Ground state of 6 particles with the Yukawa repulsion exp(−2r)/r on a sphere under gravity

6 identical classical particles lie on the sphere ρ² + z² = 1, each with the energy U = 5(1 + z) (ρ is the distance from the z axis). Each of the 15 pairs adds v = exp(−2r)/r, with r the straight-line distance. Enclose the lowest energy E₀ over all configurations.

Bounds, including the cost of any other n, are rounded outwards (lower ones down, upper ones up). Gaps come from the printed bounds.

The tangent in r² at r = 1.55 gives v ≥ 0.088645 − 0.0248r² (rounded outwards). All points lie in a ball of squared radius 1, so Σ_pairs r² ≤ 36, while U ≥ 0, and E₀ ≥ 0.43.

The best of 600 numerical descents (point group C5v), with its particles grouped by place on the meridian, and with distances and energies from the unrounded positions:
particles | ρ | z | azimuths φ (°) | nearest r | ΣU | Σv within
5 | 0.601 | −0.799 | 0 72 144 216 288 | 0.633 | 5.01651 | 2.16823
1 | 0 | −1 | – | 0.633 | 0 | 0
Pairs between rows add 2.22318. The total, verified and rounded up, gives E₀ ≤ 9.4080.

Let K(x, x′) = Σ_m K_m(s, s′) cos m(φ − φ′), s being the place on the meridian. If each K_m is a positive semidefinite form in a few functions of s, then Σ_ij K, with i = j included, is a sum of squares. Subtracting it and sharing the one-body terms among the pairs gives E₀ ≥ 15 min [v − 2K(x, x′) + W(x) + W(x′)] with W = [U − K(x, x)]/5. With functions adapted to the trial configuration above, a semidefinite program picks K at sampled positions, and the minimum is then bounded rigorously on small cells that cover all positions. Its dual, the relaxed optimum, is a pair distribution that no configuration need have. The table gives its (uncertified) particle count and mean z in zones cut midway between the rows above, omitting zones with under 0.01 and merging neighbours whose means nearly coincide. Gaps are relative to 6a|v′(a)| = 6.06, with a = 0.633 the median nearest distance.
functions for m = 0, 1, … | relaxed optimum | lower bound | gap | seconds
3 1 | 6 at −0.85 | 8.09 | 22% | 5.6
4 2 1 | 5.55 at −0.83, 0.45 at −0.99 | 8.898 | 8.4% | 6.8
6 3 3 1 | 5.07 at −0.81, 0.93 at −0.99 | 9.3389 | 1.1% | 8.9
7 5 4 3 2 1 | 5 at −0.8, 1 at −1 | 9.4047 | 0.054% | 9.1

A harmonic costs nothing on a thin ring where its own sum vanishes. On the trial's largest row, the unrounded angles give Σ_ij cos m(φ − φ′) = 0, 0, 0, 0, 25 for m = 1 to 5. Most of the best kernel's gap of 0.0033 is lost in passing from sampled positions to whole cells.

The number n of particles with z > cos(29π/32) ≈ −0.957 is 5 in the trial and 5 in the best kernel's relaxed optimum. Once n is fixed, pairs with two, one or no particles there can have separate minima. For n = 5 a new kernel gives 10 × 0.6253515 + 5 × 0.6304996 ≥ 9.4060. One more kernel is made for n = 0 to 4 together and one for n = 6 (30 s in all), and each n takes the best bound from any kernel, the earlier ones included:
n | E, at least
0 to 2 | 9.9015
3 | 9.7659
4 | 9.5838
5 | 9.4060
6 | 9.5262
Every ground state thus has n = 5, and any other n costs at least 0.11 more. In all, 9.4060 ≤ E₀ ≤ 9.4080, a gap of 0.033% against the tangent's 148%.